Certified correlations of a spin-½ Heisenberg strip with four sites, one square and one pendant spin per cell

Each cell n ∈ ℤ has spins aₙ, bₙ, cₙ and dₙ of length ½ (ħ = 1), and

H = Σₙ [−aₙ·bₙ − bₙ·aₙ₊₁ + 0.25 (aₙ·cₙ + cₙ·aₙ₊₁) + cₙ·dₙ].

Bound the mean of O = dₙ·aₙ₊₁, averaged over n, in every ground state, and then other correlations.

Bounds, including those on probabilities, are rounded outwards (lower ones down, upper ones up). Widths and probabilities come from the printed bounds.

The spectrum of O runs from −0.75 to 0.25. A matrix-product state of bond dimension χ = 32 has energy at most U = −1.2769 per cell. A ground state of H is a trial state for H + tΣₙO, so if that operator's energy is at least L(t), then t⟨O⟩ ≥ L(t) − U.

For t = 0.25, that operator is the sum of the translates of

K = −a₁·b₁ − b₁·a₂ + 0.25 a₁·c₁ + 0.25 c₁·a₂ + c₁·d₁ + 0.25 d₁·a₂.

The sectors of K begin at −0.790 for total spin ½, −1.2602 for 3/2 and −0.0625 for 5/2. So ⟨O⟩ ≥ (−1.261 + 1.2769)/0.25 ≥ 0.063.

For t = −0.25, take

K = −(1/12) a₁·b₁ − (11/12) a₂·b₂ − b₁·a₂ + 0.25 a₁·c₁ + 0.25 c₁·a₂ + c₁·d₁ − 0.25 d₁·a₂.

The sectors of K begin at −0.763 for total spin 0, −1.217 for 1, −1.3112 for 2 and −0.1875 for 3. So ⟨O⟩ ≤ (−1.312 + 1.2769)/(−0.25) ≤ 0.141.

Averaged over translations, any state's density matrix on the consecutive sites a₁, b₁, c₁, d₁, a₂, b₂, c₂, d₂, a₃, b₃, c₃ (written a₁…c₃) has equal marginals on its first and last seven spins. Minimizing the energy over all such matrices, at round values of t picked with hindsight from the optimization below, gives:

t | L(t) | ⟨O⟩
−0.05 | −1.2823 | ≤ 0.108
−0.02 | −1.27904 | ≤ 0.107
−0.01 | −1.27801 | ≤ 0.111
0.01 | −1.27602 | ≥ 0.088
0.02 | −1.27505 | ≥ 0.092
0.05 | −1.2723 | ≥ 0.092

With t optimized for each side (in places only coarsely), and shown rounded, the interval closes as follows. Each row rests on separate certificates, which are not printed. Widths are fractions of the operator's spectral range.

best cluster tried of each length, by L(0) | L(0) | best t found (lower, upper) | ⟨O⟩ | width | time
a₁…a₂ | −1.2805 | 0.158, −0.229 | 0.070 to 0.148 | 7.8% | 0.4 s
a₁…b₂ | −1.2801 | 0.167, −0.202 | 0.070 to 0.137 | 6.7% | 0.3 s
d₁…b₃ | −1.2788 | 0.13, −0.15 | 0.074 to 0.128 | 5.4% | 0.1 s
a₁…d₂ | −1.2787 | 0.131, −0.15 | 0.077 to 0.128 | 5.1% | 0.3 s
b₁…b₃ | −1.27716 | 0.050, −0.053 | 0.090 to 0.111 | 2.1% | 0.6 s
b₁…c₃ | −1.27712 | 0.046, −0.0488 | 0.090 to 0.109 | 1.9% | 1 s
a₁…c₃ | −1.27701 | 0.028, −0.0285 | 0.093 to 0.106 | 1.3% | 13 s

Without any U, a₁…c₃ allows −0.75 to 0.25; with U = −0.87499 (χ = 1), −0.439 to 0.25; with U = −1.27605 (χ = 2), 0.080 to 0.119.

The same method bounds other means. The last two columns, from the density matrix that gives L(0) and from the trial state, are uncertified.

operator | spectral range | proved on a₁…c₃ | width | at L(0) | trial state
aₙ·bₙ | 1 | 0.24808 to 0.24902 | 0.094% | 0.24860 | 0.24850
aₙ·cₙ | 1 | −0.118 to −0.101 | 1.7% | −0.109 | −0.109
cₙ·dₙ | 1 | −0.7281 to −0.7218 | 0.63% | −0.7250 | −0.7253
bₙ·cₙ | 1 | −0.092 to −0.076 | 1.6% | −0.084 | −0.084
dₙ·aₙ₊₁ | 1 | 0.093 to 0.106 | 1.3% | 0.100 | 0.099
bₙ·dₙ | 1 | 0.075 to 0.089 | 1.4% | 0.082 | 0.082
dₙ·bₙ₊₁ | 1 | 0.069 to 0.083 | 1.4% | 0.076 | 0.075
cₙ·bₙ₊₁ | 1 | −0.084 to −0.067 | 1.7% | −0.076 | −0.073
dₙ·cₙ₊₁ | 1 | −0.029 to −0.014 | 1.5% | −0.021 | −0.021

These averages over n have consequences. The spins cₙ and dₙ are entangled for at least some n, as −0.7218 < −0.25, the limit for separable states, and form a singlet with mean probability 97.1 to 97.9%.